A strict-correlation bound on the ground state of three electrons hopping on 8 sites of a square lattice

A finite lattice model has three spin-polarized electrons, at most one per site. The sites are A (0,0), B (1,0), C (2,0), D (0,1), E (1,1), F (2,1), G (3,1), H (2,2):

  A B C
  D E F G
      H

The Coulomb pair energy 60/r is rounded to w = 60, 42, 30, 27, 21, 20, 19 at squared distances r² = 1, 2, 4, 5, 8, 9, 10. A trap 3r² around E gives the rounded site energies v = A 6, B 3, C 6, D 3, E 0, F 3, G 12, H 6. With n_i counting the particles on site i, the Hamiltonian is Ĥ = T + Σ v_i n_i + W, where W is the total repulsion and T hops with amplitude −t = −15 along the bonds AB, AD, BC, BE, CF, DE, EF, FG, FH. E₀ is its lowest eigenvalue.

Bounds are rounded outwards (lower ones down, upper ones up). Gaps come from the printed numbers.

The pair energies are
   B  C  D  E  F  G  H
A 60 30 60 42 27 19 21
B    60 42 60 42 27 27
C       27 42 60 42 30
D          60 30 20 27
E             60 30 42
F                60 60
G                   42

Upper bounds. Without hopping, a best configuration (list of occupied sites) is ACH, with repulsion 30 + 21 + 30 = 81 and site energy 18, so E₀ ≤ 99. A trial vector from diagonalizing 56 states gives E₀ ≤ 54.16, with ⟨n⟩ = A 0.34, B 0.36, C 0.55, D 0.60, E 0.10, F 0.29, G 0.17, H 0.58 (rounding makes them total 2.99). Gaps are relative to the 44.84 that hopping gains.

Lower bounds. For any potential u, Ĥ = (T + Σ (v_i + u_i) n_i) + (W − Σ u_i n_i). The first part describes free fermions, and is at least the sum of its lowest filled levels, which are rounded down here. The second is classical, and is at least its minimum over the 56 configurations.
1. Take u = 0. The filled levels sum to −35.07 − 16.95 − 4.93 = −56.95. The classical minimum is 81, at ACH. So E₀ ≥ 24.05 (gap 67%).
2. Take u = −v, which leaves bare hopping. The filled levels sum to −38.26 − 21.92 − 9.00 = −69.18. The classical minimum is 81 + 18 = 99, at ACH (tied with CDH). So E₀ ≥ 29.82 (gap 54%).
3. Take the mean field of the trial occupations, Σ_{j≠i} w_ij ⟨n_j⟩, rounded and shifted: u = (24, 39, 16, 6, 64, 48, 18, 0). The filled levels sum to −6.05 − 0.20 + 10.98 = 4.73. The classical minimum is 91 − 106 = −15, at AEG. So E₀ ≥ −10.27 (gap 144%).
4. Maximize over u, which is Kohn–Sham theory with the strictly correlated functional, and round: u = (2, 21, 13, 5, 26, 25, 0, 3). The filled levels sum to −19.37 − 7.04 + 7.32 = −19.09. The classical minimum is 81 − 18 = 63, at ACH (tied with AEG, BDF, BDG and CDH). So E₀ ≥ 43.91 (gap 23%).

Before u is rounded, mixtures of the free ground states and of the classical minima share one density, A 0.40, B 0.40, C 0.45, D 0.60, E 0.16, F 0.35, G 0.20, H 0.45 (uncertified; rounding makes them total 3.01). The determinant of the filled levels is itself a trial state, with energy at most 57.7. The gap of 10.25 has two sources: the trial vector lies 2.27 above step 4's sum of levels and 7.98 above its classical minimum. Eight of the vector's likeliest configurations are
configuration | repulsion W | Σu | W − Σu above its minimum | probability
CDH | 27 + 30 + 27 = 84 | 21 | 0 | 0.175
ACH | 30 + 21 + 30 = 81 | 18 | 0 | 0.134
BDH | 42 + 27 + 27 = 96 | 29 | 4 | 0.105
BDF | 42 + 42 + 30 = 114 | 51 | 0 | 0.080
CDF | 27 + 60 + 30 = 117 | 43 | 11 | 0.061
BDG | 42 + 27 + 20 = 89 | 26 | 0 | 0.055
CDG | 27 + 42 + 20 = 89 | 18 | 8 | 0.043
ABH | 60 + 21 + 27 = 108 | 26 | 19 | 0.040

Changing the hopping, with u optimized anew and each gap relative to that hopping's gain:
t | E₀ ≥, with u = 0 | E₀ ≥, best u | E₀ ≤ | gap
1 | 85.3 | 97.619 | 97.823 | 17%
3 | 77.8 | 92.65 | 94.44 | 39%
10 | 46.8 | 65.49 | 73.73 | 33%
15 | 24.0 | 43.91 | 54.16 | 23%
30 | −44.9 | −22.41 | −10.76 | 11%
100 | −367.4 | −342.18 | −329.73 | 2.9%